⁴⁹Ca in the f7/2–p3/2–p1/2–f5/2 shell model with a Gaussian force

⁴⁹Ca is modelled as nine neutrons outside an inert ⁴⁰Ca core, in the finite basis of the orbits 0f7/2, 1p3/2, 1p1/2 and 0f5/2 at ε = 0, 2.1, 4 and 6.5 MeV. They interact only through the force v exp(−r₁₂²/(0.6 b)²), for oscillator orbitals of length b, with v = −48 MeV in spin singlets and −12 MeV in triplets. Bound the ground-state energy E, the lowest of 15,666 levels.

Bounds are rounded outwards (lower ones down, upper ones up). Gaps come from the printed numbers.

Some diagonal elements of the interaction V, in MeV:
f7/2–f7/2, J = 0, 2, 4, 6: −1.48, −0.48, −0.25, −0.17
f7/2–p3/2, J = 2…5: −0.62, −0.08, −0.22, −0.07
f7/2–p1/2, J = 3, 4: −0.08, −0.32
p3/2–p3/2, J = 0, 2: −1.07, −0.33
p3/2–p1/2, J = 1, 2: −0.08, −0.58
p1/2–p1/2, J = 0: −0.58
Between J = 0 pairs in f7/2, p3/2, p1/2, f5/2, V ≈ [−1.48, −0.53, −0.36, −1.13; −0.53, −1.07, −0.70, −0.44; −0.36, −0.70, −0.58, −0.33; −1.13, −0.44, −0.33, −1.16].

Average over all determinants of (f7/2)⁸ (p3/2)¹. Pair counts times means of the unrounded V are 28·(−0.2963) for f7/2–f7/2 and 8·(−0.1994) for f7/2–p3/2. With Σε = 2.1, this centroid gives E ≤ −7.79.

H is the sum over 36 pairs of V + (ε₁ + ε₂)/8, whose lowest eigenvalues are at least −2.432 (J = 0), −1.088 (J = 2), −0.618 (J = 4) and −0.511 (J = 0). So E ≥ 36·(−2.432) ≥ −87.56. By Sasaki's bound one pair state holds at most (9 − 1)/2 = 4 pairs, so filling the multiplets gives E ≥ 4·(−2.432) + 20·(−1.088) + 12·(−0.618) ≥ −38.91.

Minimizing ⟨H⟩ over two-body density matrices that obey necessary conditions gives a lower bound. Coupled to good angular momentum, the matrix has 94 entries. D, Q and G require ⟨O†O⟩ ≥ 0 for O = aa, a†a† and a†a, and T1 and T2 require ⟨O†O + OO†⟩ ≥ 0 for a†a†a† and a†a†a, in blocks labelled by the rank of O. Where a row's optimum clearly violates a block not yet imposed, one is named.
conditions | blocks, largest size | E ≥ | gap | violated eigenvalue | time
D | 7, 8 | −87.53 | 2673% | G(1): −4.9 | 30 ms
DQ | 14, 8 | −84.58 | 2573% | G(1): −3.5 | 70 ms
DG | 15, 13 | −8.99 | 28% | Q(0): −0.17 | 0.1 s
DQG | 22, 13 | −8.76 | 21% | T1(5/2): −0.040 | 0.1 s
+T1 | 31, 28 | −8.51 | 12% | T2(3/2): −0.011 | 0.4 s
+T2 | 41, 89 | −8.39 | 8.1% | – | 3 s
From above, Hartree–Fock (0.1 s) gives −7.80 and diagonalization (15,666 states, 1 s) gives −8.15. So −8.39 ≤ E ≤ −8.15 MeV, with the lower bound from the +T2 row, whose own certificate isn't printed. Gaps to that upper bound are shares of 2.97 MeV, the depth of V's lowest eigenvalue.

In the trial state, the DQG certificate's squares make up its gap of 0.61 MeV (G 79%, D 11%, Q 10%). Of its 8 G blocks, these matter most. Listed, from unrounded values, are the lowest eigenvalue at the DQ optimum, the MeV lost if the block is dropped, its squares' value in the trial state, and the main transitions in its leading square.
block | eigenvalue | loss | value | transitions
(1) | −3.50 | 2.0 | 0.20 | 34% f7/2→f7/2, 33% f5/2→f5/2, 28% f5/2→f7/2
(3) | −3.50 | 0.33 | 0.13 | 39% f5/2→f5/2, 31% f7/2→f7/2, 12% p1/2→f7/2
(2) | −3.50 | 0.15 | 0.11 | 83% f5/2→f7/2, 6% f5/2→p3/2
(4) | −3.50 | 0.060 | 0.02 | 91% f5/2→f7/2, 4% f5/2→p3/2
(5) | −3.50 | 0.020 | 0.02 | 87% f7/2→f7/2, 7% f5/2→f5/2, 5% p3/2→f7/2

The orbits' occupations (uncertified), and the number of pairs in the fullest J = 0 state, with I the total spin:
optimum | f7/2 | p3/2 | p1/2 | f5/2 | pairs | ⟨I²⟩
DQ | 4.00 | 2.00 | 0.97 | 2.03 | 36.00 | −623.0
DQG | 7.69 | 1.16 | 0.07 | 0.08 | 1.19 | 0.1
+T1 | 7.58 | 1.28 | 0.07 | 0.07 | 1.28 | 0.8
+T2 | 7.59 | 1.27 | 0.07 | 0.07 | 1.27 | 0.8
Hartree–Fock | 8.00 | 1.00 | <0.001 | 0.001 | 1.00 | 3.8
diagonalization | 7.91 | 1.03 | 0.01 | 0.04 | 1.03 | 3.8

Neighbouring nuclei, with the same H, have these two lower bounds and upper bound:
nucleus | DQG | +T2 | E ≤
⁴⁷Ca | −7.39 | −7.15 | −6.53
⁴⁸Ca | −8.79 | −8.68 | −8.65
⁴⁹Ca | −8.76 | −8.39 | −8.15
⁵⁰Ca | −9.07 | −8.93 | −8.87
⁵¹Ca | −9.17 | −8.79 | −8.60
Removing a neutron from ⁴⁹Ca changes E by −0.53 to −0.26 MeV. E(⁴⁸Ca) + E(⁵⁰Ca) − 2E(⁴⁹Ca) is between −1.31 and −0.74, so ⁴⁹Ca lies above its neighbours' mean.